Raising a lower bound with cutting planes, one fixed square at a time: 4 electrons in 4 orbitals of iminoborane with its B–N bond stretched to 2.15 Å

Iminoborane (BH₂N, SMILES B=N), with its B–N bond stretched from 1.24 to 2.15 Å. Bond lengths in Å: N–H4 0.99. We keep 4 electrons in 4 localized RHF/6-31G* orbitals, and freeze the other 10. Filled in the mean field: 1 = σ(B–N–H4), 2 = π(B–N). Empty: 3 = π*(B–N), 4 = σ*(B–N).

Let a_p and b_p remove an up and a down electron from orbital p, and E_pq = a_p†a_q + b_p†b_q. Then H = Σ h_pq E_pq + ½ Σ (pq|rs) (E_pq E_rs − δ_qr E_ps) is defined by these rounded integrals, with h_pq = h_qp and (pq|rs) = (qp|rs) = (rs|pq). Any others are set to zero. That can drop small repulsion integrals, apart from their mean field, which we add to h. With that and the rounding, this H is only a model of the active space. Energies are in millihartree.
h11 = −1831, h22 = −1620, h33 = −1163, h44 = −1423, h14 = 257, h23 = 267
(11|11) = 477, (11|22) = 430, (11|33) = 334, (11|44) = 465, (22|22) = 496, (22|33) = 332, (22|44) = 429, (33|33) = 420, (33|44) = 406, (44|44) = 553
(12|12) = 23, (13|13) = 16, (14|14) = 135, (23|23) = 105, (24|24) = 23, (34|34) = 34
(11|14) = −69, (11|23) = −72, (22|14) = −98, (22|23) = −121, (33|14) = 42, (33|23) = 36, (44|14) = −16, (44|23) = −31
(12|13) = 2, (12|24) = −8, (12|34) = 21, (13|24) = 14, (13|34) = 15, (14|23) = 96, (24|34) = 2

E₀ is the lowest energy of this finite-basis H for 4 electrons with total spin 0. ⟨H⟩ is linear in the moments γ_pq = ⟨E_pq⟩ and Γ(pq|rs) = ⟨E_pq E_rs⟩ − δ_qr γ_ps, the spin-free one- and two-electron reduced density matrices (RDMs). As H is real, we can take the state to be real, with γ_pq = γ_qp and Γ(pq|rs) = Γ(rs|pq) = Γ(qp|sr). Minimizing ⟨H⟩ over all values of the moments that meet a chosen set of necessary conditions is a semidefinite program, and gives a lower bound (the variational 2-RDM method, or bootstrap).

Our operators are the excitations E_pq, the triplet excitations M_pq = √6 b_p†a_q, the singlet pairs S_pq = b_q a_p + b_p a_q, the triplet pairs T_pq = √6 a_q a_p, the hole pairs S† and T†, and c_p = √2 a_p and c†. The square roots only clear fractions. Averaging a state over all directions of its spin leaves γ and Γ unchanged, so we always do so, for trial states too. Then γ and Γ determine the averages of our operators' products. Normal ordering gives
⟨E_pq†E_rs⟩ = δ_pr γ_qs + Γ(qp|rs)
⟨M_pq†M_rs⟩ = 3δ_pr γ_qs − Γ(qp|rs) − 2Γ(qs|rp)
⟨S_pq†S_rs⟩ = Γ(pr|qs) + Γ(ps|qr)
⟨T_pq†T_rs⟩ = Γ(pr|qs) − Γ(ps|qr)
For holes, add 2δ_pq w_rs + 2δ_rs w_pq − δ_ps w_rq − δ_rq w_ps to each Γ(pq|rs), where w = δ − γ.

The N-representability conditions that we impose are:
- Sum rules, two for the number of electrons and one for the total spin: R = Σ γ_pp − 4, R_pq = Σ_r Γ(pq|rr) − 3γ_pq and V_pq = Σ_r Γ(pr|rq) are zero.
- Box bounds: 0 ≤ γ_pp ≤ 2, 0 ≤ Γ(pp|qq) ≤ 4, and any other γ is within ±1 and Γ within ±2.
- ⟨A†A⟩ ≥ 0 for each single operator A above.
- The square O†O has ⟨O†O⟩ ≥ 0 for every real combination O of the operators in a chosen basis, so that their moment matrix ⟨A†B⟩ is positive semidefinite. It has a block for each type of operator, and the constant 1 counts as type E. Complete blocks give the P (S, T), Q (S†, T†) and G (E, M) conditions.

This H is small enough to diagonalize, so we do that first. To make a trial state, we take the main kets of the exact lowest state, and optimize and round their amplitudes. This trial state, which we don't normalize, gives an upper bound. In its kets, pq creates the singlet pair a_p†b_q† + a_q†b_p†, and pp creates a_p†b_p†.
ψ = 50|11 22⟩ − 18|11 33⟩ + 14|11 23⟩ − 5|22 44⟩ − 4|14 23⟩ + 3|12 34⟩ − 3|14 22⟩ + 3|14 33⟩ + 2|33 44⟩
Its energy is U ≈ −4346.689, and its correlation energy, counted from its first ket, is 92. The orbitals hold 1.93, 1.64, 0.36 and 0.07 electrons. By the gap we mean U minus the lower bound, and by a gain or loss a rise or fall of the lower bound. We also solve with complete blocks beforehand, and use that bound and E₀ to judge our progress and decide when to stop.

We start with the operators that come nearest to annihilating ψ, those whose ⟨A†A⟩ in ψ is under 0.1 times its average over all states with this number and spin:
Block E: E12, E13, E24, E34, E44
Block M: M12, M13, M14, M24, M34
Block S: S24, S44
Block S†: S11†, S13†
Block T: T14, T23, T34
Block T†: T12†, T14†, T23†
Block c: c4
Block c†: c1†
The bound is then −7354.

Instead of enlarging the basis, we now add cutting planes: single conditions ⟨O†O⟩ ≥ 0, in which O has up to 5 terms with fixed coefficients. The most violated cut on a few operators is the lowest eigenvector of their moment matrix at the minimizer. We also try 1 − θ times that matrix plus θ times the trial state's, which favours an O that nearly annihilates ψ. The eigenvectors are scaled and rounded to integers.

If the square averages to −v at the minimizer and to s in ψ, then moving the minimizer a fraction v/(v + s) of the way to ψ satisfies the cut. So its gain has the ceiling gap × v/(v + s). At each step we search all the operators, in the basis or not, for small sets that give a violated cut, and shortlist up to ten by cheap estimates that use ψ. We make their cuts for θ = 0, 0.5, 0.8 and 0.95, and discard any that the minimizer satisfies. We try the rest by solving again, and keep the best. Those that we show or work through are picked afterwards: the winner, and a random sample that favours cuts from the same set. Choices are made before rounding, and ties or very near ties are broken arbitrarily. Gains, losses and computed bounds follow from the rounded gaps, so a very small gain or loss shows as zero. Moments, matrix entries, weights and other diagnostics are each rounded from unrounded values, so they can disagree in the last digits, or show as zero when small. Numbers are computed in floating point unless they are called proved. Proved bounds are rounded outwards, and the windows between them come from the printed numbers. By the minimizer we mean the optimal moments, taken near their analytic centre if they aren't unique.

Step 1, showing only what we keep:
step | gap | θ | O | ⟨O†O⟩ | in ψ | ceiling | gain
1 | 3007 | 0.8 | 2 E14 + 2 E23 + 2 E33 + E32 + E41 | −102 | 1.6 | 2961 | 1888

The dual solution is a certificate: it writes ⟨H⟩ as the bound plus nonnegative terms, such as weighted squares. A term's slack is its value in ψ, so the slacks add up to the gap and show where the bound, or ψ, falls short. In a tight certificate, an operator's square can therefore have a large weight only if the operator nearly annihilates ψ. A certificate's split into squares isn't unique, so squares that we quote in different places can come from different splits.

Step 2. The gap is 1119. We try 14 cuts, and show 7.
Slack in each block or other part of the certificate, leaving out any that rounds to zero: box bounds 1032, single operators 41, E 3, cuts 34, M 6, S† 1, T 1, T† 1.
Terms with most slack, taking at most one from each block: 108(2 + Γ(14|44)) has 217; 59(2 − Γ(22|23)) has 92.
The minimizer has Γ(14|44) = −2 (0.01 in ψ; coefficient −32 in ⟨H⟩, counting every term with this moment) and Γ(14|14) = −2 (−0.17 in ψ; coefficient 135 in ⟨H⟩). For A = E14, B = E41 and C = E44,
⟨A†A⟩ = γ44 + Γ(14|41) = 0
⟨A†B⟩ = Γ(14|14) = −2, ⟨B†B⟩ = γ11 + Γ(14|41) = 2
⟨A†C⟩ = Γ(14|44) = −2, ⟨B†C⟩ = γ14 + Γ(14|44) = −2.56, ⟨C†C⟩ = γ44 + Γ(44|44) = 0
In ψ, these entries are 0.108; −0.167, 1.97; 0.012, −0.184, 0.087.
θ | O | ⟨O†O⟩ | in ψ | ceiling | gain
0 | A + B + C | −11 | 1.5 | 985 | 237
0.5 | 2A + 2C + B | −32 | 1.4 | 1072 | 251
0.95 | 3A + 3C + B | −61 | 1.8 | 1087 | 249
0.95 | E14 + E44 | −4.0 | 0.22 | 1061 | 219
0.5 | M14 − M44 | −12 | 0.3 | 1092 | 219
0 | S11 + S22 + S33 + S44 | −44 | 4.3 | 1019 | 213
0 | S14 + S44 | −8.0 | 0.17 | 1096 | 219
We keep the square of 2 E14 + 2 E44 + E41.

Step 3. The gap is 868. We try 27 cuts, and show 6.
The minimizer has Γ(12|24) = 2 (0.16 in ψ; coefficient −16 in ⟨H⟩) and Γ(14|22) = 2 (−0.25 in ψ; coefficient −196 in ⟨H⟩). For A = M14 and B = M22,
⟨A†A⟩ = 3γ44 − 2Γ(11|44) − Γ(14|41) = 0
⟨A†B⟩ = −2Γ(12|24) − Γ(14|22) = −6, ⟨B†B⟩ = 3γ22 − 3Γ(22|22) = 3
In ψ, these entries are 0.066; −0.073, 0.47.
θ | O | ⟨O†O⟩ | in ψ | ceiling | gain
0 | A + B | −9.0 | 0.39 | 832 | 98
0.8 | 2A + B | −21 | 0.4 | 852 | 115
0.5 | 2 E14 − 2 E22 + 2 E23 + 2 E32 + E41 | −66 | 11 | 744 | 159
0.8 | 5 E14 + 2 E32 − E22 | −59 | 8.0 | 764 | 87
0.8 | 2 S33 + 2 S44 + S11 + S22 | −100 | 2.8 | 844 | 209
0.5 | S11† + S22† + S33† + S44† | −44 | 4.3 | 791 | 207
We keep the square of 2 S33 + 2 S44 + S11 + S22. To see why S33 and S22 go together, note that S33|11 33⟩ = S22|11 22⟩. These kets have amplitudes −18 and 50 in ψ, so they cancel in S33 + 0.36 S22. Its square averages to 0.0086 in ψ, against 0.40 for S33 alone.

Step 4. The gap is 659. We try 17 cuts, and show 6.
The minimizer has Γ(14|22) = 2 (−0.25 in ψ; coefficient −196 in ⟨H⟩) and Γ(14|23) = −2 (−0.28 in ψ; coefficient 192 in ⟨H⟩). For A = M12, B = M13 and C = M42,
⟨A†A⟩ = 3γ22 − 2Γ(11|22) − Γ(12|21) = 0
⟨A†B⟩ = 3γ23 − 2Γ(11|23) − Γ(12|31) = 0, ⟨B†B⟩ = 3γ33 − 2Γ(11|33) − Γ(13|31) = 0
⟨A†C⟩ = −Γ(12|24) − 2Γ(14|22) = −6, ⟨B†C⟩ = −Γ(13|24) − 2Γ(14|23) = 6, ⟨C†C⟩ = 3γ22 − 2Γ(22|44) − Γ(24|42) = 3
In ψ, these entries are 0.09; 0.02, 0.108; 0.33, 0.56, 4.82.
θ | O | ⟨O†O⟩ | in ψ | ceiling | gain
0 | A − B + C | −21 | 4.5 | 543 | 158
0.8 | 2B − A − C | −33 | 3.7 | 593 | 127
0.95 | 5B − C | −57 | 1.9 | 638 | 85
0.5 | M14 + M22 | −9.0 | 0.39 | 632 | 94
0.95 | 8 S24 − S12 | −63 | 4.3 | 617 | 63
0.95 | 2 S12† − S24† | −12 | 0.1 | 654 | 102
We keep the square of M12 − M13 + M42. Since M13 puts an electron into the nearly full σ(B–N–H4), it nearly annihilates ψ, and its square averages to only 0.11 there.

Step 5. The gap is 501. We try 15 cuts, and show 5.
Slack by part: box bounds 381, single operators 16, E 2, cuts 93, M 7, T 1, T† 1.
Terms with most slack: 70(2 − Γ(22|23)) has 111; 42(2 + Γ(12|34)) has 79; the square of M12 − M13 + M42 with weight 9.1 has 41.
The minimizer has Γ(12|34) = −2 (−0.11 in ψ; coefficient 42 in ⟨H⟩). For A = E12 and B = E43,
⟨A†A⟩ = γ22 + Γ(12|21) = 0
⟨A†B⟩ = Γ(12|34) = −2, ⟨B†B⟩ = γ33 + Γ(34|43) = 0
In ψ, these entries are 0.078; −0.11, 0.37.
θ | O | ⟨O†O⟩ | in ψ | ceiling | gain
0 | A + B | −4.0 | 0.23 | 474 | 73
0.95 | 2A + B | −8.0 | 0.24 | 486 | 82
0.95 | 3 E34 + 2 E21 + E12 + E31 | −50 | 0.4 | 497 | 141
0.95 | 3 E34 + 2 E21 + E31 | −38 | 0.4 | 496 | 111
0.8 | E21 + E34 | −4.0 | 0.23 | 474 | 73
We keep the square of 3 E34 + 2 E21 + E12 + E31. Since E12 puts an electron into the nearly full σ(B–N–H4), it nearly annihilates ψ, and its square averages to only 0.078 there.

Step 6. The gap is 360. We try 8 cuts, and show 6.
The minimizer has Γ(22|23) = 2 (0.43 in ψ; coefficient −242 in ⟨H⟩) and Γ(22|22) = 2 (1.48 in ψ). For A = M22 and B = M32,
⟨A†A⟩ = 3γ22 − 3Γ(22|22) = 0
⟨A†B⟩ = −3Γ(22|23) = −6, ⟨B†B⟩ = 3γ22 − 2Γ(22|33) − Γ(23|32) = 6
In ψ, these entries are 0.47; −1.28, 4.47.
θ | O | ⟨O†O⟩ | in ψ | ceiling | gain
0 | 2A + B | −18 | 1.2 | 338 | 73
0.95 | 3A + B | −30 | 1.0 | 348 | 41
0.8 | M22 + M23 | −12 | 0.1 | 357 | 66
0 | M23 − M33 | −12 | 0.1 | 357 | 40
0.95 | 3 S23 − S22 | −20 | 0.5 | 351 | 41
0.5 | S22† − S23† | −8.0 | 0.04 | 358 | 50
We keep the square of 2 M22 + M32. Note that M22|11 23⟩ = −M32|11 22⟩. These kets have amplitudes 14 and 50 in ψ, so they cancel in M22 + 0.28 M32. Its square averages to 0.10 in ψ, against 0.47 for M22 alone.

Step 7. The gap is 286.6. We try 14 cuts, and show 5.
Slack by part: box bounds 131, single operators 35, E 1, cuts 110, M 8, T 1, T† 1.
Terms with most slack: the square of M12 − M13 + M42 with weight 11 has 50; the square of E14 + E23 + E33 + 0.5 E32 + … with weight 79 has 32.
The minimizer has Γ(14|23) = 2 (−0.28 in ψ; coefficient 192 in ⟨H⟩) and Γ(13|24) = −2 (0.01 in ψ; coefficient 28 in ⟨H⟩). For A = T12† and B = T34†,
⟨A†A⟩ = 6 − 3γ11 − 3γ22 + Γ(11|22) − Γ(12|21) = 0
⟨A†B⟩ = Γ(13|24) − Γ(14|23) = −4, ⟨B†B⟩ = 6 − 3γ33 − 3γ44 + Γ(33|44) − Γ(34|43) = 3
In ψ, these entries are 0.05; 0.29, 4.76.
θ | O | ⟨O†O⟩ | in ψ | ceiling | gain
0 | 3A + 2B | −36 | 23 | 175 | 18.5
0.5 | 2A + B | −13 | 6.1 | 195 | 20.3
0.8 | 6A + B | −45 | 10 | 234 | 23.8
0.5 | S22 + S33 | −8.0 | 1.2 | 249 | 18.1
0.5 | S22† + S33† | −8.0 | 1.2 | 249 | 18.1
We keep the square of 6 T12† + T34†.

Step 8. The gap is 262.8. We try 14 cuts, and show 8.
The minimizer has Γ(24|24) = −2 (0.00 in ψ; coefficient 23 in ⟨H⟩) and Γ(24|34) = −2 (0.00 in ψ; coefficient 4 in ⟨H⟩). For A = M12, B = M24, C = M42 and D = M43,
⟨A†A⟩ = 3γ22 − 2Γ(11|22) − Γ(12|21) = 0
⟨A†B⟩ = −3Γ(12|42) = 0, ⟨B†B⟩ = 3γ44 − 2Γ(22|44) − Γ(24|42) = 0
⟨A†C⟩ = −Γ(12|24) − 2Γ(14|22) = −6, ⟨B†C⟩ = −3Γ(24|24) = 6, ⟨C†C⟩ = 3γ22 − 2Γ(22|44) − Γ(24|42) = 3
⟨A†D⟩ = −Γ(12|34) − 2Γ(14|32) = −3.48, ⟨B†D⟩ = −3Γ(24|34) = 6, ⟨C†D⟩ = 3γ23 − 2Γ(23|44) − Γ(24|43) = −3, ⟨D†D⟩ = 3γ33 − 2Γ(33|44) − Γ(34|43) = 3
In ψ, these entries are 0.09; 0, 0.11; 0.33, 0, 4.82; −0.09, 0, 0.77, 0.95.
θ | O | ⟨O†O⟩ | in ψ | ceiling | gain
0 | A − B + C + D | −43 | 8.0 | 222 | 28.3
0.8 | 3B − 2A − 2D − C | −157 | 14 | 241 | 18.8
0.95 | 2A − 2B + D | −35 | 1.4 | 253 | 11.7
0.8 | M11 − M14 | −12 | 0.2 | 258 | 16.0
0.5 | M22 + M23 | −9.0 | 0.10 | 260 | 22.0
0 | M23 − M32 | −12 | 1.8 | 229 | 18.2
0.5 | S22 + S33 | −8.0 | 1.2 | 229 | 18.2
0 | S22† + S33† | −8.0 | 1.2 | 229 | 18.2
We keep the square of M12 − M24 + M42 + M43.

Step 9. The gap is 234.5. We try 13 cuts, and show 7.
The minimizer has Γ(23|23) = −2 (−0.54 in ψ; coefficient 105 in ⟨H⟩) and Γ(22|33) = 1 (0.16 in ψ). For A = M23 and B = M32,
⟨A†A⟩ = 3γ33 − 2Γ(22|33) − Γ(23|32) = 0
⟨A†B⟩ = −3Γ(23|23) = 6, ⟨B†B⟩ = 3γ22 − 2Γ(22|33) − Γ(23|32) = 0
In ψ, these entries are 0.62; 1.624, 4.47.
θ | O | ⟨O†O⟩ | in ψ | ceiling | gain
0 | A − B | −12 | 1.8 | 204 | 18.9
0.8 | 2A − B | −24 | 0.5 | 230 | 18.9
0.95 | 5A − 2B | −120 | 0.9 | 233 | 18.9
0.95 | M22 + M23 | −9.0 | 0.10 | 232 | 15.0
0.8 | 2 S33 + S22 | −16 | 0.3 | 230 | 18.9
0.5 | S23 + S33 | −6.0 | 0.04 | 233 | 15.0
0.8 | 2 S22† + S33† | −16 | 0.3 | 230 | 18.9
We keep the square of M23 − M32.

Step 10. The gap is 215.6. We try 9 cuts, and show 5.
The minimizer has Γ(11|14) = −2 (−0.21 in ψ; coefficient −138 in ⟨H⟩) and Γ(14|14) = −2 (−0.17 in ψ; coefficient 135 in ⟨H⟩). For A = E14, B = E11 and C = E41,
⟨A†A⟩ = γ44 + Γ(14|41) = 0
⟨A†B⟩ = γ14 + Γ(11|14) = −2.83, ⟨B†B⟩ = γ11 + Γ(11|11) = 4
⟨A†C⟩ = Γ(14|14) = −2, ⟨B†C⟩ = Γ(11|14) = −2, ⟨C†C⟩ = γ11 + Γ(14|41) = 2
In ψ, these entries are 0.11; −0.41, 3.81; −0.17, −0.21, 1.97.
θ | O | ⟨O†O⟩ | in ψ | ceiling | gain
0 | 2A + B + C | −17 | 3.5 | 179 | 12.6
0.8 | 3A + B + C | −27 | 2.9 | 195 | 13.6
0.95 | 6A + B + C | −56 | 2.4 | 207 | 14.6
0 | M22 + M23 | −9.0 | 0.10 | 213 | 15.9
0.5 | S23 + S33 | −6.0 | 0.04 | 214 | 15.9
We keep the square of M22 + M23. Note that M22|11 23⟩ = M23|11 33⟩. These kets have amplitudes 14 and −18 in ψ, so they cancel in M22 + 0.78 M23. Its square averages to 0.072 in ψ, against 0.47 for M22 alone.

Step 11. The gap is 199.7. We try 17 cuts, and show 8.
Slack by part: box bounds 39, single operators 28, E 1, cuts 123, M 8, S† 1.
Terms with most slack: the square of M12 − M13 + M42 with weight 11 has 48; the square of E14 + E23 + E33 + 0.5 E32 + … with weight 78 has 31; the square of E14 + E44 + 0.5 E41 with weight 37 has 13.
The minimizer has Γ(11|14) = −2 (−0.21 in ψ; coefficient −138 in ⟨H⟩). For A = M11 and B = M41,
⟨A†A⟩ = 3γ11 − 3Γ(11|11) = 0
⟨A†B⟩ = −3Γ(11|14) = 6, ⟨B†B⟩ = 3γ11 − 2Γ(11|44) − Γ(14|41) = 6
In ψ, these entries are 0.16; 0.626, 5.64.
θ | O | ⟨O†O⟩ | in ψ | ceiling | gain
0 | 2A − B | −18 | 3.8 | 165 | 7.1
0.8 | 3A − B | −30 | 3.3 | 180 | 8.3
0.95 | 5A − B | −54 | 3.4 | 188 | 9.3
0.95 | 6 E14 + E11 + E41 | −58 | 2.4 | 192 | 16.2
0.95 | 3 M12 + 3 M13 + 2 M21 + M31 | −207 | 7.6 | 193 | 3.8
0 | 2 M32 + M22 | −9.0 | 13 | 82 | 6.7
0.8 | 3 S14 + S11 | −20 | 2.1 | 181 | 8.3
0.95 | 4 S11† − 3 S23† − S33† + S44† | −175 | 2.2 | 197 | 11.9
We keep the square of 6 E14 + E11 + E41.

Step 12. The gap is 183.5. We try 17 cuts, and show 5.
The minimizer has γ22 = 1 (1.64 in ψ) and Γ(22|23) = 1 (0.43 in ψ; coefficient −242 in ⟨H⟩). For A = M32 and B = M22,
⟨A†A⟩ = 3γ22 − 2Γ(22|33) − Γ(23|32) = 0
⟨A†B⟩ = −3Γ(22|23) = −3, ⟨B†B⟩ = 3γ22 − 3Γ(22|22) = 3
In ψ, these entries are 4.47; −1.28, 0.47.
θ | O | ⟨O†O⟩ | in ψ | ceiling | gain
0 | 2A + B | −9.0 | 13 | 75 | 6.4
0.5 | B + A | −3.0 | 2.4 | 102 | 9.7
0 | M12 + M31 | −9.0 | 4.9 | 119 | 4.8
0 | M13 + M21 | −9.0 | 1.1 | 164 | 4.8
0 | M21 + M24 | −10 | 0.6 | 173 | 0.9
We keep the square of M22 + M32.

Steps 13 to 17, showing only what we keep:
step | gap | θ | O | ⟨O†O⟩ | in ψ | ceiling | gain
13 | 173.8 | 0 | M13 + M21 + M24 | −24 | 0.7 | 169 | 7.5
14 | 166.3 | 0.95 | 7 E13 − 4 E34 − E31 + E42 | −86 | 3.6 | 160 | 4.4
15 | 161.9 | 0.95 | 10 S44 + S22 | −78 | 6.3 | 150 | 3.4
16 | 158.5 | 0.95 | 6 E24 + 4 E13 + 2 E43 + E31 | −115 | 4.1 | 153 | 2.7
17 | 155.8 | 0.5 | 3 M23 − M32 | −6.0 | 0.31 | 148 | 3.4

With 17 cuts, the bound is −4499.1 and the gap is 152.4. We stop here, because our limited search finds no candidate that gains much, though a wider one might. These are the cuts' weights in the final certificate, and what each is now worth:
step | gain when added | weight now | loss if removed now
1 | 1888 | 19 | 1342
2 | 251 | 9.2 | 294
3 | 209 | 2.1 | 157
4 | 158 | 10 | 201
5 | 141 | 3.6 | 166
6 | 73 | 3.3 | 19.5
7 | 23.8 | 0.46 | 17.8
8 | 28.3 | 0.63 | 8.4
9 | 18.9 | 0 | 0.0
10 | 15.9 | 2.2 | 19.8
11 | 16.2 | 0.29 | 15.9
12 | 9.7 | 4.7 | 14.0
13 | 7.5 | 0.53 | 12.7
14 | 4.4 | 0.085 | 4.2
15 | 3.4 | 0.056 | 4.0
16 | 2.7 | 0.025 | 2.7
17 | 3.4 | 0.57 | 3.4
Putting the cuts' terms into the basis instead (20 more operators), so that the solver can choose the coefficients, leaves a gap of 17.08.

For comparison, we can always take the most violated cut that we find, with θ = 0. To offset the factors √6, we divide the violations in blocks M, T and T† by 3 before comparing them. That gives these cuts and gaps: S11 + S23 + S33 + S44 → 2935; S11† + S22† − S23† + S44† → 2670; 2 S11† − 2 S22† − S33† + S44† → 2497; E14 + E23 + E32 + E33 + E41 → 1024; S11 − S33 − S44 → 983; S11† + S22† + S23† + S44† → 977; S12† − S24† → 801; S11† − S14† → 579; 2 S13 − 2 S34 − S12 → 572; S22 + S33 → 556. After as many cuts, the search above had 199.7.

Completing every block, which gives all of P, Q and G, would leave a gap of 5.22. Adding the T1 and T2 conditions as well, ⟨O†O + OO†⟩ ≥ 0 for every cubic O, would leave 0.863.

For a proof in whole numbers, we take the conditions that we chose, and leave out operators or split blocks wherever that loses little. We then search for whole numbers near their sum-of-squares certificate for 4⟨H⟩, by lattice reduction and simulated annealing, having found nothing good enough for 2⟨H⟩. Each Gram matrix Z below is given by its lower triangle. It is positive semidefinite, since in Gaussian elimination every pivot is positive, and so Σ Z_AB ⟨A†B⟩ ≥ 0.

E13: 152
E12: 55 28
Pivots: 152, 8.1

M24: 108
M12: 14 97
M34: −72 −24 86
M13: −11 55 −20 64
Pivots: 108, 95, 36, 20

Single squares, with |O|² = O†O: 78|2 E14 + 2 E23 + 2 E33 + E32 + E41|² + 36|2 E14 + 2 E44 + E41|² + 14|3 E34 + 2 E21 + E12 + E31|² + |6 E14 + E11 + E41|² + 8|M22 + M23|² + 42|M12 − M13 + M42|² + 13|2 M22 + M32|² + 3|M12 − M24 + M42 + M43|² + 19|M22 + M32|² + 2|M13 + M21 + M24|² + 2|3 M23 − M32|² + 288|S34|² + 85|S24|² + 9|2 S33 + 2 S44 + S11 + S22|² + 148|S13†|² + 2|6 T12† + T34†|²
Sum rules: −4314 R + 946 R11 − 600 R14 + 990 R22 − 524 R23 + 458 R33 + 914 R44 − 11 V11 + 36 V14 + 221 V22 − 124 V23 − 131 V33 − 56 V44
Subtract the averages of all these from 4⟨H⟩. For example, these coefficients of 4⟨H⟩ split as follows:
γ14: 2056 = 252 (single squares) + 1800 (sum rules) + 4 (remainder)
γ23: 2136 = 110 (E) + 126 (single squares) + 330 (M) + 1572 (sum rules) − 2 (remainder)
Γ(11|23): −576 = 168 (single squares) − 220 (M) − 524 (sum rules)
Γ(14|22): −784 = −188 (single squares) − 600 (sum rules) + 4 (remainder)
Γ(14|23): 768 = 768 (single squares)
Γ(22|23): −968 = −318 (single squares) − 648 (sum rules) − 2 (remainder)
Γ(23|23): 420 = 420 (single squares)
The remainder is −17996 + 4γ14 − 2γ23 + 3γ33 + 11γ44 − 2Γ(11|14) − 6Γ(12|24) + 6Γ(12|34) + 2Γ(12|42) − 8Γ(13|13) + 4Γ(13|24) − 2Γ(13|42) + 4Γ(14|22) + 4Γ(14|44) − 2Γ(22|23) + 43Γ(22|44) + 2Γ(24|24) − 2Γ(24|34) + 2Γ(24|43) + 129Γ(33|33) + 140Γ(33|44) − 8Γ(34|34) + 32Γ(44|44), which by the box bounds is at least −18110.
So E₀ ≥ −18110/4. The computed bound was −4499.1, so this shorter proof gives up 28.4.

With the trial state, we have proved −4527.5 ≤ E₀ ≤ −4346.6, a window of 180.9, or 2.0 times ψ's correlation energy. Our earlier diagonalization gave E₀ ≈ −4347.4, so the lower bound is off by 180.1 and the upper by 0.8.